Ground-state conditions that use the Hamiltonian: one C=O bond and one C–C σ bond of vinyl acetate with its C4–C5 bond stretched to 2.40 Å

Vinyl acetate (C₄H₆O₂, SMILES C=COC(C)=O, with its heavy atoms numbered from the left), with its C4–C5 bond stretched from 1.50 to 2.40 Å. Bond lengths in Å: C4–O6 1.20. We keep 6 electrons in 6 localized RHF/6-31G orbitals, and freeze the other 40. Filled in the mean field: 1 = σ(C4–O6), 2 = π(C4–O6), 3 = σ(C4–C5). Empty: 4 = σ*(C4–C5), 5 = π*(C4–O6), 6 = σ*(C4–O6).

H = Σ h_pq E_pq + ½ Σ (pq|rs)(E_pq E_rs − δ_qr E_ps), where E_pq = a_p†a_q + b_p†b_q, and a and b annihilate up and down electrons. Our bounds are for this finite model, defined by these rounded integrals, with h_pq = h_qp, (pq|rs) = (qp|rs) = (rs|pq) and all others zero. Repulsion integrals under 10 were replaced by their mean field. All energies are in millihartree.
h11 = −4107, h22 = −2967, h33 = −2334, h44 = −1897, h55 = −2492, h66 = −2385, h13 = −117, h14 = 98, h16 = 146, h25 = 104, h34 = −481, h36 = −103, h46 = −99
(11|11) = 901, (11|22) = 640, (11|33) = 362, (11|44) = 338, (11|55) = 560, (11|66) = 760, (22|22) = 610, (22|33) = 308, (22|44) = 291, (22|55) = 502, (22|66) = 581, (33|33) = 510, (33|44) = 462, (33|55) = 395, (33|66) = 380, (44|44) = 487, (44|55) = 351, (44|66) = 350, (55|55) = 544, (55|66) = 552, (66|66) = 702
(12|12) = 75, (13|13) = 10, (14|14) = 13, (15|15) = 26, (16|16) = 173, (23|23) = 11, (25|25) = 143, (26|26) = 31, (34|34) = 151, (35|35) = 36, (36|36) = 22, (45|45) = 21, (46|46) = 19, (56|56) = 40
(11|14) = −48, (11|16) = −90, (11|25) = −63, (11|34) = 118, (11|36) = 40, (11|46) = 32, (22|14) = −31, (22|16) = −93, (22|25) = −111, (22|34) = 87, (22|36) = 28, (22|46) = 25, (33|13) = 12, (33|14) = 14, (33|16) = 59, (33|25) = 76, (33|34) = 70, (33|36) = −17, (33|46) = −13, (44|14) = 15, (44|16) = 36, (44|25) = 48, (44|36) = −11, (44|46) = −10, (55|13) = 14, (55|14) = −15, (55|16) = 16, (55|25) = 23, (55|34) = 132, (66|14) = −37, (66|16) = −54, (66|25) = −36, (66|34) = 128, (66|36) = 22, (66|46) = 16
(12|26) = −13, (12|35) = 19, (12|45) = 13, (12|56) = 46, (13|16) = 16, (13|25) = 12, (13|34) = 16, (14|16) = 20, (14|25) = 16, (15|26) = 27, (15|35) = 13, (16|25) = 120, (16|34) = 34, (16|36) = −14, (16|46) = −24, (23|35) = 20, (23|45) = 14, (24|35) = 13, (25|34) = 38, (25|36) = −14, (25|46) = −20, (35|45) = 26, (35|56) = 17, (36|46) = 18, (45|56) = 11

We want to raise a lower bound on the energy E of the lowest singlet by using that it is an eigenstate, and not just any state. The variational 2-RDM (two-electron reduced density matrix) lower bound, or bootstrap, is a semidefinite program. Its unknowns are the one- and two-body moments (expectation values), and it minimizes ⟨H⟩ under conditions that the true state meets. The moments that it finds, the minimizer, need not be those of any state. They can be taken real, and averaged over spin rotations and the changes of orbitals' signs that leave H unchanged. They obey the sum rules ⟨N⟩ = 6, ⟨E_pq N⟩ = 6⟨E_pq⟩ and ⟨S²⟩ = 0, with ⟨b_p†a_q S₊⟩ = 0 since S₊ = Σ a_p†b_p annihilates a singlet. The usual conditions are ⟨O†O⟩ ≥ 0 for every O that removes two electrons (the P condition), adds two (Q) or moves one (G), and each splits into a singlet and a triplet block by the spin of O. We first tried the removal, attachment and spin-flip conditions below on top of P, Q and G, with thresholds just under the exact ones, but together they closed under 1% of the gap. So, to give them more to do, we start with P and Q alone. At each step we try further conditions, going on to larger ones, up to a limit, if none gains much. We shortlist them by their results, and from that list keep the cheapest that gains at least nine tenths as much as the best.

For orbital 1, say, α1 = a1†a1, β1 = b1†b1, α1′ = 1 − α1, n1 = E11, m1 = 2 − n1, S1 is its spin, and z1, s1 and d1 project on zero, single and double occupation. A configuration lists the number of electrons in each orbital. The upper bound comes from a trial state, here the lowest singlet eigenvector, at −11837.355. Its main configurations, with their weights rounded down, are 222000 90.8%, 220200 4.2%, 202020 1.9%, 112011 0.70%, 211110 0.59%, 212010 0.55%. Numbers are computed in floating point unless they are called proved. Proved bounds are rounded outwards. Unproved energies and gains can be off by 1 in their last digit, as we round them so that they add up. Working uses the printed numbers, an expectation value given without working uses the unrounded moments, and a 0 may be a small number rounded.

If O takes the state into sectors whose energies are all at least E + Δ, then ⟨O†[H, O]⟩ ≥ Δ⟨O†O⟩. With O a combination of single annihilators (removal) or creators (attachment), this is a matrix condition on the two-body moments, as in the extended Koopmans theorem. For spin flips, O is a combination of the a_p†b_q, and we add the same inequality for O†, which cancels the three-body terms.

We need proved thresholds Δ. The trial state proves E ≤ −11837.355, and P, Q and G prove these bounds on the neighbouring sectors, all rounded outwards.
Removing an electron gives a doublet, at least −11354.281. So removal energies are at least −11354.281 − (−11837.355) ≥ 483.
Adding an electron gives a doublet, at least −11692.921. So attachment energies are at least −11692.921 − (−11837.355) ≥ 144.
Flipping a spin gives a triplet, at least −11714.874. So spin-flip energies are at least −11714.874 − (−11837.355) ≥ 122.

Step 1. P and Q give −12052.003, which leaves a gap of 214.648. We show a few of the moments, rounded, in units of 10⁻³. We mostly pick ones that differ a lot from the trial state's, or that a test below depends on.
moment | meaning | trial state | minimizer
n4 | electrons in σ*(C4–C5) | 99 | 160
m2n4 | holes in π(C4–O6) times electrons in σ*(C4–C5) | 14 | 315
m3n5 | holes in σ(C4–C5) times electrons in π*(C4–O6) | 16 | 313
n4n5 | electrons in σ*(C4–C5) times electrons in π*(C4–O6) | 14 | 294
E42E53 | electrons from π(C4–O6) to σ*(C4–C5) and from σ(C4–C5) to π*(C4–O6) | −77 | 550
E52E43 | electrons from π(C4–O6) to π*(C4–O6) and from σ(C4–C5) to σ*(C4–C5) | −75 | −1008
E61E52 | electrons from σ(C4–O6) to σ*(C4–O6) and from π(C4–O6) to π*(C4–O6) | −157 | −860
Against the trial state, the minimizer changes the terms of H that move no electrons by +220.22. Among the others, it saves most on moving two electrons from σ(C4–O6) and π(C4–O6) to π*(C4–O6) and σ*(C4–O6) (−147.90), then two electrons from σ(C4–O6) and σ(C4–C5) to σ*(C4–C5) and σ*(C4–O6) (−56.18), then two electrons from π(C4–O6) and σ(C4–C5) to σ*(C4–C5) and π*(C4–O6) (−54.59).
With K = n4 + n5 + n6 electrons excited, ⟨K(K − 1)⟩/⟨K⟩ would be 1 for double excitations alone. It is 1.06 in the trial state and 4.14 in the minimizer, whose excitations come in larger bunches.

The largest Δ at which each condition holds in the trial state is 499 for removal, 165 for attachment and 181 for spin flips, and in the minimizer 427, 172 and 121. That leaves out the eigenvectors of the right-hand side's matrix with eigenvalues under 0.0001.

At each step we search separately for broken removal, attachment and spin-flip inequalities, and reserve up to two numbered tests for them in this step, and up to one in each later step, even if other kinds of test promise more. To find the other numbered tests, we scan thousands of simple inequalities at the minimizer, and pick a few that it breaks, favouring short ones with a large estimated gain. For contrast, we sometimes add one that it meets.

(1) This tests the energy of removing an electron from σ(C4–C5) and σ*(C4–C5), with O = −b3 + b4. We write out the commutator's largest terms, with the moments as plain numbers, and add the others last.
⟨O†[H, O]⟩ = ⟨504 + 369 m3n4 − 447.5 n4 − 116 E43² − 258 n5 + 129 m3n5 − 487 d4 + …⟩ = 504 + 369(0.3032) − 447.5(0.1601) − 116(−0.5346) − 258(0.1755) + 129(0.313) − 487(0.0789) + (−57.37) ≈ 505.55
⟨O†O⟩ = ⟨1 − ½ m3 + ½ n4 − E43⟩ = 1.0993
With Δ = 483, ⟨O†[H, O]⟩ − Δ⟨O†O⟩ = 505.55 − 483(1.0993) ≈ −25.41, which is impossible. The trial state gives 30.8. Mixing in 25.41/56.21 ≈ 45% of the trial state would repair it, so alone it can close at most that much of the gap.

Erdahl's T2 condition is ⟨O†O + OO†⟩ ≥ 0 for any sum O of products of a creator followed by two annihilators. The three-body terms cancel.
(2) This tests the amplitude for moving a pair from σ(C4–C5) to σ*(C4–C5) with the T2 operators u = b3†a2a3, v = b4†a3a5 and w = b3†a4a5, writing (u,v) for ⟨u†v + vu†⟩.
(u,u) = ⟨α2α3β3′ + α2′α3′β3⟩ = ⟨β3′ + α2′α3′ − α2′β3′ − α3′β3′⟩ = 80 + 77 − 69 − 79 = 9
(v,v) = ⟨α3β4′α5 + α3′β4α5′⟩ = ⟨α5 + α3′β4 − α3′α5 − β4α5⟩ = 88 + 74 − 78 − 69 = 15
(w,w) = ⟨β3′α4α5 + β3α4′α5′⟩ = ⟨1 − β3′ − α4 − α5 + β3′α4 + β3′α5 + α4α5⟩ = 1000 − 80 − 80 − 88 + 74 + 78 + 78 = 982
(u,v) = ⟨a5†b3†b4a2⟩ = −3
(u,w) = ⟨a4†a5†a3a2⟩ = 260
(v,w) = ⟨−a4†b4†b3a3⟩ = 267
For O = 2u + 2v − w, (O,O) = 4(9) + 4(15) + 982 + 8(−3) − 4(260) − 4(267) = −1054, which is impossible. The trial state gives 381. So alone it can close at most 1054/1435 ≈ 73% of the gap.

Braces limit O to some orbitals. Doublet or quartet limits O to that spin. We can ask that a few orbitals have a positive reduced density matrix, with only the electron numbers and spins that the other orbitals can complete. Its higher moments are new unknowns, shared with any other condition on those orbitals.
A condition's cost is its number of Lagrange multipliers: one for an equation or inequality, and r(r + 1)/2 for each spin block with r rows, which makes 2034 for P, Q and G. Its least eigenvalue is that of its matrix at the current minimizer, in the moments' units, with a row for each distinct product of operators. Its gain is the rise in the bound when we add it and solve again. A density matrix has a row for each allowed state. Higher moments are chosen to make the least eigenvalue as large as possible, even where kept conditions share them.
To search for good orbitals for a type of condition, we estimate the gains of many choices, solve with up to three of the most promising, and list the best. Other candidates may just take the orbitals of a numbered test. In all we solve with 14 conditions, and list 10.
condition | cost | least eigenvalue | gain
(1) alone | 1 | – | 5.765
(2) alone | 1 | – | 22.656
(2) with any coefficients | 6 | −117 | 27.845
density matrix of {1,6} | 15 | −2.2 | 0.507
attachment energies ≥ 144 | 21 | – | 0.000
removal energies ≥ 483 | 21 | – | 14.184
quartet T2 on {2,3,4} | 45 | −80 | 14.685
spin-flip energies ≥ 122 | 666 | – | 0.001
singlet G | 666 | −767 | 198.978
triplet G | 666 | −18 | 3.407
We keep singlet G, and the gap falls to 15.670.

Step 2.
moment | meaning | trial state | minimizer
d6 | σ*(C4–O6) doubly occupied | 3 | 6
z1 | σ(C4–O6) empty | 3 | 6
m2m3 | holes in π(C4–O6) times holes in σ(C4–C5) | 14 | 133
m3n5 | holes in σ(C4–C5) times electrons in π*(C4–O6) | 16 | 137
E52² | a pair from π(C4–O6) to π*(C4–O6) | −286 | −348
⟨K(K − 1)⟩/⟨K⟩ is 2.44, against 1.06 in the trial state.

(3) The spin of σ(C4–O6) can't pair fully with π(C4–O6) and σ*(C4–O6) at once. They have spin j ≤ 1, and its product with a spin ½ is at least −(j + 1)/2. So S1·(S2 + S6) ≥ −s1.
⟨s1 + S1·S2 + S1·S6⟩ = 5 + (−6) + (−6) = −7, which is impossible. The trial state gives 1.3.

(4) X = α1′ + α2′ + β6 − β1′ − α6 takes integer values, so X(X − 1) ≥ 0.
⟨½X(X − 1)⟩ = ⟨β1′ + α6 − α1′β1′ + α1′α2′ − β1′α2′ − α1′α6 + β1′α6 + α1′β6 − β1′β6 − α2′α6 + α2′β6 − α6β6⟩ = 8 + 8 − 6 + 1 − 5 − 8 + 4 + 4 − 8 − 3 + 5 − 6 = −6, which is impossible. The trial state gives 1.5. So alone it can close at most 6/7.5 ≈ 80% of the gap.

The stability condition is ⟨[O†, [H, O]]⟩ ≥ 0 for every combination O of the E_pq, which keeps N and S and so can't lower the energy.
We solve with 16 conditions, and list 12.
condition | cost | least eigenvalue | gain
(4) alone | 1 | – | 0.837
(2) with any coefficients | 6 | −27 | 2.433
density matrix of {2,3} | 15 | −1.1 | 0.557
removal energies ≥ 483 | 21 | – | 0.000
attachment energies ≥ 144 | 21 | – | 0.000
quartet T2 on {2,3,4} | 45 | −23 | 4.327
(3) for every choice of orbitals | 60 | – | 1.965
(4) for every choice of orbitals | 60 | – | 1.316
density matrix of {1,2,6} | 105 | −0.26 | 2.048
triplet G | 666 | −51 | 7.430
stability condition | 666 | – | 0.000
spin-flip energies ≥ 122 | 666 | – | 0.018
The last addition has cut the gain of removal energies ≥ 483 from 14.184 to 0.000. We keep triplet G, and the gap falls to 8.240.

Step 3. The unit is now 10⁻⁴.
moment | meaning | trial state | minimizer
d6 | σ*(C4–O6) doubly occupied | 29 | 44
m2m3 | holes in π(C4–O6) times holes in σ(C4–C5) | 137 | 381
m2n4 | holes in π(C4–O6) times electrons in σ*(C4–C5) | 136 | 370
S5·S6 | spin correlation of π*(C4–O6) and σ*(C4–O6) | −27 | −41
E52² | a pair from π(C4–O6) to π*(C4–O6) | −2862 | −3093
⟨K(K − 1)⟩/⟨K⟩ is 1.42, against 1.06 in the trial state.

(5) W = 3 S1·S6 + 2 S5·S6 vanishes unless σ*(C4–O6) has an unpaired electron. If only orbital 1 has one too, W ≥ −9/4, and if only 5 has, W ≥ −3/2. If both have, W is 5/4 in the quartet and −5/4 ± ½√7 in the doublets. So, rounding down, W ≥ −(21/8) s6.
⟨(21/8) s6 + 3 S1·S6 + 2 S5·S6⟩ = (21/8)(76) + 3(−52) + 2(−41) = −38.5, which is impossible. The trial state gives 24.4.

(6) Let T = S2 + S3 + S4, the spin of π(C4–O6), σ(C4–C5) and σ*(C4–C5), and X = s2 − s3 − s4. If just 2 is singly occupied, X = 1 and a spin is left over, so T² ≥ ¾. Otherwise X ≤ 0. So T² ≥ ¾X.
⟨T² − ¾X⟩ = ⟨(3/2) s3 + (3/2) s4 + 2 S2·S3 + 2 S2·S4 + 2 S3·S4⟩ = (3/2)(52) + (3/2)(76) + 2(−37) + 2(−13) + 2(−19) = 54, so it holds. The trial state gives 161.

T1 is like T2, but for products of three annihilators. T2′ extends T2 by letting each of its two squares add its own single annihilators, on any of the same orbitals, to O. Three sets in braces give the orbitals for each of O's three factors.
We solve with 20 conditions, and list 10.
condition | cost | least eigenvalue | gain
removal energies ≥ 483 | 21 | – | 0.000
attachment energies ≥ 144 | 21 | – | 0.000
quartet T2 on {2,3,4} | 45 | −50 | 0.882
T2′ on {3,5} | 81 | −5.5 | 0.005
density matrix of {3,4,5} | 105 | −4.7 | 1.530
density matrix of {1,5,6} | 105 | −0.75 | 0.302
(5) for every choice of orbitals | 120 | – | 0.188
T1 on {2,3,4,5} | 220 | −69 | 2.856
T2 on {3,4}†{2,4,5}{2,3,4,5} | 543 | −93 | 2.325
spin-flip energies ≥ 122 | 666 | – | 0.000
We keep T1 on {2,3,4,5}, and the gap falls to 5.384.

Step 4.
moment | meaning | trial state | minimizer
d6 | σ*(C4–O6) doubly occupied | 29 | 47
n5 | electrons in π*(C4–O6) | 652 | 731
m3n6 | holes in σ(C4–C5) times electrons in σ*(C4–O6) | 27 | 111
S5·S6 | spin correlation of π*(C4–O6) and σ*(C4–O6) | −27 | −42
E51E62 | electrons from σ(C4–O6) to π*(C4–O6) and from π(C4–O6) to σ*(C4–O6) | 242 | 44
Against the trial state, the minimizer changes the terms of H that move no electrons by +7.65. Among the others, it saves most on moving two electrons from σ(C4–O6) and π(C4–O6) to π*(C4–O6) and σ*(C4–O6) (−2.76), then a pair from σ(C4–O6) to σ*(C4–O6) (−2.53), then two electrons from π(C4–O6) and σ(C4–C5) to σ*(C4–C5) and π*(C4–O6) (−1.31).
⟨K(K − 1)⟩/⟨K⟩ is 1.23, against 1.06 in the trial state.

(7) This tests the amplitude for moving two electrons from σ(C4–C5) and π*(C4–O6) to π(C4–O6) and σ*(C4–O6) with the T2 operators u = b6†a5a6, v = b1†a1a5, w = b2†a1a6 and x = b3†a2a6.
(u,u) = ⟨α5α6β6′ + α5′α6′β6⟩ = ⟨β6 + α5α6 − α5β6 − α6β6⟩ = 82 + 24 − 52 − 47 = 7
(v,v) = ⟨α1β1′α5 + α1′β1α5′⟩ = ⟨α1′ − α1′β1′ − α1′α5 + β1′α5⟩ = 85 − 40 − 33 + 49 = 61
(w,w) = ⟨α1β2′α6 + α1′β2α6′⟩ = ⟨α1′ − α1′β2′ − α1′α6 + β2′α6⟩ = 85 − 46 − 75 + 43 = 7
(x,x) = ⟨α2β3′α6 + α2′β3α6′⟩ = ⟨α2′ − α2′β3′ − α2′α6 + β3′α6⟩ = 357 − 80 − 28 + 28 = 277
(u,v) = ⟨a1†b6†b1a6⟩ = 34
(u,w) = ⟨−a1†b6†b2a5⟩ = 10
(u,x) = ⟨−a2†b6†b3a5⟩ = 26
(v,w) = ⟨−a6†b1†b2a5⟩ = 18
(v,x) = 0
(w,x) = ⟨−a1†b3†b2a2⟩ = −32
For O = 6u − 3v − 2w − x, (O,O) = 36(7) + 9(61) + 4(7) + 277 − 36(34) − 24(10) − 12(26) + 12(18) + 6(0) + 4(−32) = −582, which is impossible. The trial state gives 265. So alone it can close at most 582/847 ≈ 69% of the gap.

(8) W = 3 S5·S6 + 2 S1·S6 vanishes unless σ*(C4–O6) has an unpaired electron. If only orbital 5 has one too, W ≥ −9/4, and if only 1 has, W ≥ −3/2. If both have, W is 5/4 in the quartet and −5/4 ± ½√7 in the doublets. So, rounding down, W ≥ −(21/8) s6.
⟨(21/8) s6 + 3 S5·S6 + 2 S1·S6⟩ = (21/8)(71) + 3(−42) + 2(−50) ≈ −40, which is impossible. The trial state gives 47.

We solve with 21 conditions, and list 11.
condition | cost | least eigenvalue | gain
(7) alone | 1 | – | 0.396
attachment energies ≥ 144 | 21 | – | 0.000
removal energies ≥ 483 | 21 | – | 0.000
density matrix of {1,3,6} | 105 | −1.1 | 0.375
(8) for every choice of orbitals | 120 | – | 0.212
quartet T2 on {1,3,5,6} | 300 | −16 | 0.691
spin-flip energies ≥ 122 | 666 | – | 0.000
density matrix of {1,3,4,6} | 860 | −1.1 | 2.039
T1 on {1,3,4,5,6} | 875 | −27 | 1.713
T2′ on {1,2,3,4,5,6}†{6}{1,2,3} | 1347 | −17 | 0.882
T1 on {1,6}{1,2,3,4,5}{2,3,4,5,6} | 1411 | −28 | 2.562
We keep T1 on {1,6}{1,2,3,4,5}{2,3,4,5,6}, and the gap falls to 2.822.

Step 5. The unit is now 10⁻⁵.
moment | meaning | trial state | minimizer
d4 | σ*(C4–C5) doubly occupied | 4494 | 4594
m2m3 | holes in π(C4–O6) times holes in σ(C4–C5) | 1374 | 1962
S2·S4 | spin correlation of π(C4–O6) and σ*(C4–C5) | 6 | 76
E32E54 | electrons from π(C4–O6) to σ(C4–C5) and from σ*(C4–C5) to π*(C4–O6) | −5102 | −5858
E51E62 | electrons from σ(C4–O6) to π*(C4–O6) and from π(C4–O6) to σ*(C4–O6) | 2420 | 1367

(9) This tests the amplitude for moving two electrons from π(C4–O6) and σ*(C4–C5) to σ(C4–C5) and π*(C4–O6) with the T2 operators u = b4†a3a4, v = b3†a3a4, w = b5†a2a4 and x = b2†a2a4.
(u,u) = ⟨α3α4β4′ + α3′α4′β4⟩ = ⟨α4 − α3′α4 + α3′β4 − α4β4⟩ = 332
(v,v) = ⟨α3β3′α4 + α3′β3α4′⟩ = ⟨α3′ − α3′β3′ − α3′α4 + β3′α4⟩ = 402
(w,w) = ⟨α2α4β5′ + α2′α4′β5⟩ = ⟨α4 − α2′α4 + α2′β5 − α4β5⟩ = 6545
(x,x) = ⟨α2β2′α4 + α2′β2α4′⟩ = ⟨α2′ − α2′β2′ − α2′α4 + β2′α4⟩ = 1102
(u,v) = ⟨b4†b3α3′ − b4†b3α4⟩ = −26
(u,w) = ⟨−a3†b5†b4a2⟩ = 1498
(u,x) = ⟨−a2†b4†b2a3⟩ = −343
(v,w) = ⟨−a3†b5†b3a2⟩ = 204
(v,x) = ⟨−a2†b3†b2a3⟩ = −378
(w,x) = ⟨b5†b2α2′ − b5†b2α4⟩ = −1486
For O = 15u + 4v − 3w + 2x, (O,O) = 225(332) + 16(402) + 9(6545) + 4(1102) + 120(−26) − 90(1498) + 60(−343) − 24(204) + 16(−378) − 12(−1486) = −7187, which is impossible. The trial state gives 9090. So alone it can close at most 7187/16277 ≈ 44% of the gap.

We solve with 18 conditions, and list 12.
condition | cost | least eigenvalue | gain
(9) alone | 1 | – | 0.037
(9) with any coefficients | 10 | −28 | 0.038
removal energies ≥ 483 | 21 | – | 0.000
attachment energies ≥ 144 | 21 | – | 0.000
density matrix of {2,3,4} | 105 | −2.3 | 0.032
spin-flip energies ≥ 122 | 666 | – | 0.000
density matrix of {1,3,4,6} | 860 | −2.4 | 0.439
density matrix of {2,3,4,5} | 860 | −3.1 | 0.440
quartet T2 on {1,2,3,4,5} | 1275 | −101 | 0.560
density matrices of {1,2,3,5} and {2,3,4,5} | 1720 | −3.4 | 0.765
all of T1 | 2695 | −123 | 1.214
T2′ on {2,3,4,5} | 2928 | −107 | 0.241
We keep all of T1, and the gap falls to 1.608.

How much does the threshold matter? The least removal energy, from the sectors' lowest eigenvalues, is 493.5. We impose the removal condition with several thresholds, valid or not.
Δ | bound at the start | with our other additions
383 | −12052.003 | −11838.963
483 | −12037.819 | −11838.963
504 | −12018.210 | −11838.836
549 | −11949.802 | −11788.835
599 | over 100 above the trial state | over 100 above the trial state
From Δ = 549 on, a result lies above the trial state's −11837.355. So a threshold that is only guessed can give a false bound.

Our five additions cost 5658. Leaving out each addition in turn would lose 32.495, 0.666, 0.000, 0.000 and 1.214. So T1 on {1,6}{1,2,3,4,5}{2,3,4,5,6}, for one, could now be dropped. For comparison, P, Q and G leave 8.240 alone, or 0.229 with all of T2′.

For the conditions that we kept, the Lagrange multipliers write H as a constant plus terms with nonnegative expectation values (a sum-of-squares certificate, too long to print). Rounding them and the trial state, checking in exact arithmetic and rounding the result outwards proves −11838.964 ≤ E ≤ −11837.355.
Evaluating the certificate in the trial state shows where the remaining gap is, rounded so as to add up: 0.032 in P, 0.142 in Q, 0.677 in singlet G, 0.137 in triplet G, 0.025 in T1 on {1,6}{1,2,3,4,5}{2,3,4,5,6} and 0.595 in all of T1. The other condition has under 0.001.